O(3) quantum rotors on the triangular tube

Each site of the infinite triangular tube (three legs, joined by a triangle of rungs at every step) has a unit vector n with 3 components, whose squared angular momentum L² has levels l(l + 1). A site has 2 leg bonds and 2 rung bonds.
H = ½ Σ L_i² − ¼ Σ_leg n_i·n_j − ¼ Σ_rung n_i·n_j.
Bound the ground-state energy per site, e.

Bounds are rounded outwards (lower ones down, upper ones up). Gaps come from the printed bounds.

Write the coupling as −½n·γn, where the matrix γ has 1/4 on leg bonds and 1/4 on rung bonds. Then −1 ≤ γ ≤ 1, and dropping L² gives e ≥ −1/2. Next give each bond the share |γ_ij| of its ends' kinetic energy. Its ground state is rotation invariant, and there it is |γ_ij| times the pendulum L² − cos θ, with cos θ = n_i·n_j, which is tridiagonal on the zonal harmonics C_l, since cos θ C_l = ((l + 1)C_(l+1) + l C_(l−1))/(2l + 1). Its off-diagonal entries are negative, so putting any positive numbers in place of the C_l bounds it by the least ratio of a row's value to its C_l. Successive ratios C_l/C_(l−1) = 0.158, 0.072, 1, 1, … give at least −0.158. The shares add up to ½ per site, so e ≥ −0.079.

Completing a square gives L_i² ≥ div F_i − F_i² for any tangent field F_i. For a matrix B = b(γ), let F_i be the part of (Bn)_i tangent to the sphere, and s = n_i·(Bn)_i. Then L_i² ≥ 2(B_ii − s) + s² − (Bn)_i², and s² − 2s ≥ −1. What is left of H is a quadratic form in unit vectors, which its extreme eigenvalue bounds, so
e ≥ tr b − 1/2 − ½ max(b² + γ),
with the trace taken per site and the maximum over −1 ≤ γ ≤ 1. Closed walks, with steps u = 1/4 and v = 1/4, give tr γ² = 2u² + 2v² = 1/4, tr γ³ = 2v³ = 1/32, tr γ⁴ = 6u⁴ + 24u²v² + 6v⁴ = 9/64, tr γ⁵ = 40u²v³ + 10v⁵ = 25/512 and tr γ⁶ = 20u⁶ + 180u⁴v² + 180u²v⁴ + 22v⁶ = 201/2048, while tr γ = 0.
b = 1.16 − 0.431γ has tr b = 1.16 and b² + γ = 1.3456 + 0.00008γ + 0.185761γ² ≤ 1.5315, so e ≥ −0.106.
b = 1.142 − 0.461γ − 0.123γ² has tr b = 1.11125 and b² + γ = 1.304164 − 0.052924γ − 0.068411γ² + 0.113406γ³ + 0.015129γ⁴ ≤ 1.3115, so e ≥ −0.045.
b = 1.125 − 0.446γ − 0.115γ² − 0.049γ³ has tr b ≈ 1.09472 and b² + γ = 1.265625 − 0.0035γ − 0.059834γ² − 0.00767γ³ + 0.056933γ⁴ + 0.01127γ⁵ + 0.002401γ⁶ ≤ 1.2657, so e ≥ −0.039.
The spherical model's b = √(1.227 − γ) has tr b ≥ 1.0788 by Gauss quadrature, so e ≥ −0.035.

From above, independent rotors with |ψ|² = exp(κ cos θ) have ⟨cos θ⟩ = m(κ) = coth κ − 1/κ and energy ¼κm − ½m². No κ that was tried goes below 0. Let h = γn. The Jastrow state |ψ|² = exp(½β Σ n·h) has, by parts, the energy (¼β − ½)⟨n·h⟩. Take β = 0.94. Given the neighbours, n·h has the mean |h|m(β|h|). As m(x)/x falls, |h| ≤ 1, and ⟨h²⟩ ≥ 1/4 by Griffiths' inequality, ⟨n·h⟩ ≥ ¼m(0.94) ≥ 0.07407, and e ≤ −0.019. If |ψ|² is the distribution of the directions of correlated Gaussian vectors, the bound is only −0.015.

The table collects the lower bounds, by the degree of b. Gaps to −0.019 are relative to the best trial state's |e|, 0.019.
method | e ≥ | gap | seconds
single bonds | −0.079 | 316% | –
degree 1 | −0.106 | 458% | 0.007
degree 2 | −0.045 | 137% | 0.01
degree 3 | −0.039 | 105% | 0.01
degree 5 | −0.036 | 89% | 0.02
degree 8 | −0.035 | 84% | 0.05
square root | −0.035 | 84% | 0.3
So −0.035 ≤ e ≤ −0.019. Second-order perturbation theory gives −(1/16 + 1/16)/6 ≈ −0.021, which isn't excluded. Spin waves give −1/2 + 0.950 ≈ 0.45, above a trial state.

With N components, the coupling scaled as N(N − 1), and the better lower bound's gap relative to the size of the upper bound:
N | factor | e ≥ (bonds) | e ≥ (square root) | e ≤ | state | gap
2 | 1/3 | −0.0268 | −0.0162 | −0.0066 | Jastrow | 145%
5 | 10/3 | −0.2602 | −0.0941 | −0.0648 | Jastrow | 45%
9 | 12 | −0.932 | −0.302 | −0.236 | Gaussian | 28%
16 | 40 | −3.080 | −0.949 | −0.829 | Gaussian | 14%
32 | 496/3 | −12.692 | −3.783 | −3.538 | Gaussian | 6.9%